Two electrons in a harmonic trap with a dimple, in one dimension

Two electrons (ħ = m = 1) move in the continuum on the whole line, in the potential v(x) = 0.25x² − 2 exp(−x²/0.25). They have the softened Coulomb repulsion w(r) = 1/√(r² + 1). E is the lowest singlet, and E′ the lowest triplet.

Bounds, including those on v, orbital energies and Onsager's cost, are rounded outwards (lower ones down, upper ones up). Tabulated gaps and the percentage recovered come from the printed numbers.

Cutting the line at ±5 with Neumann conditions can only lower E, and v ≥ 6.249 outside. With one or two electrons out there, their repulsion dropped and the rest bounded as below, the energy is at least −0.620 + 6.249 = 5.629 or 2 × 6.249 = 12.498. So a lower bound for |x| < 5 holds on the whole line, up to 5.629.

Inside the cuts, orbitals 1 to 3 have energies of at least −0.620, 0.917, 1.548. Dropping w gives E ≥ −2 × 0.620 = −1.240.

Onsager: w is positive definite, so the two electrons with countercharges 0.9 and 0.9 at −0.25 and 0.25 have energy ≥ 0, self-terms included. In place of their repulsion, v gains 0.9w(|x + 0.25|) + 0.9w(|x − 0.25|), at a cost of ½(2 + 0.9² + 0.9²)w(0) + 0.81w(0.5) ≤ 2.535. The new levels inside the cuts give E ≥ 2 × 0.964 − 2.535 = −0.607, recovering 76% of w's effect (about 0.837).

A preliminary trial state gives E ≤ −0.4. Bazley's inequality w ≥ P[P(w + c)⁻¹P]⁻¹P − c holds for any projection P and shift c > 0. If P keeps the orbital products with energy under the cutoff −0.4 + c, all others stay at or above −0.4, and a finite matrix gives the bound. For the orbitals (1,1) alone, ⟨w⟩ ≈ 0.845 would become 1/0.7542 − 0.5 ≈ 0.826 at c = 0.5. The cutoff 0.1 keeps one singlet and gives −0.414. The best trial state's main configurations in the first eight orbitals have these uncertified weights.
orbitals | energy | in that matrix's lowest state | in the best trial state
(1,1) | −2 × 0.620 = −1.240 | 1.0000 | 0.9964
(1,3) | −0.620 + 1.548 = 0.928 | left out | 0.0025
(2,2) | 2 × 0.917 = 1.834 | left out | 0.0007
all others | – | under 0.0005 | 0.0004

Rayleigh–Ritz with walls at ±5 gives upper bounds, and gaps are relative to w's effect, 0.837.
c | cutoff | Neumann states | lower | upper | gap
0.5 | 0.1 | 1 | −0.414 | −0.394 | 2.4%
2 | 1.6 | 3 | −0.4041 | −0.3990 | 0.61%
5 | 4.6 | 15 | −0.40272 | −0.40226 | 0.055%
10 | 9.6 | 53 | −0.402623 | −0.402592 | 0.0037%
30 | 29.6 | 224 | −0.4026165 | −0.4026153 | 0.00014%
So −0.4026165 ≤ E ≤ −0.4026153. Even without w, the enclosures of the orbital energies would leave a gap of 8.1×10⁻⁷. The trial state has ⟨w⟩ ≈ 0.828 and largest natural occupations 1.998, 0.002, under 0.001, under 0.001.

The same method encloses the other state.
state | bound without w (inside the cuts) | main orbitals and weight | lower | upper | minus E
lowest triplet | 0.297 | (1,2), 99% | 0.8757570 | 0.8757646 | [1.2783723, 1.2783811]

Other repulsions give:
w | E | E′ − E
0.1/√(r² + 1) | [−1.15529, −1.15528] | [1.51201, 1.51203]
0.25/√(r² + 1) | [−1.02888, −1.02887] | [1.47356, 1.47358]
0.5/√(r² + 1) | [−0.81901, −0.81900] | [1.40902, 1.40904]
1.5/√(r² + 1) | [0.00865, 0.00866] | [1.14603, 1.14606]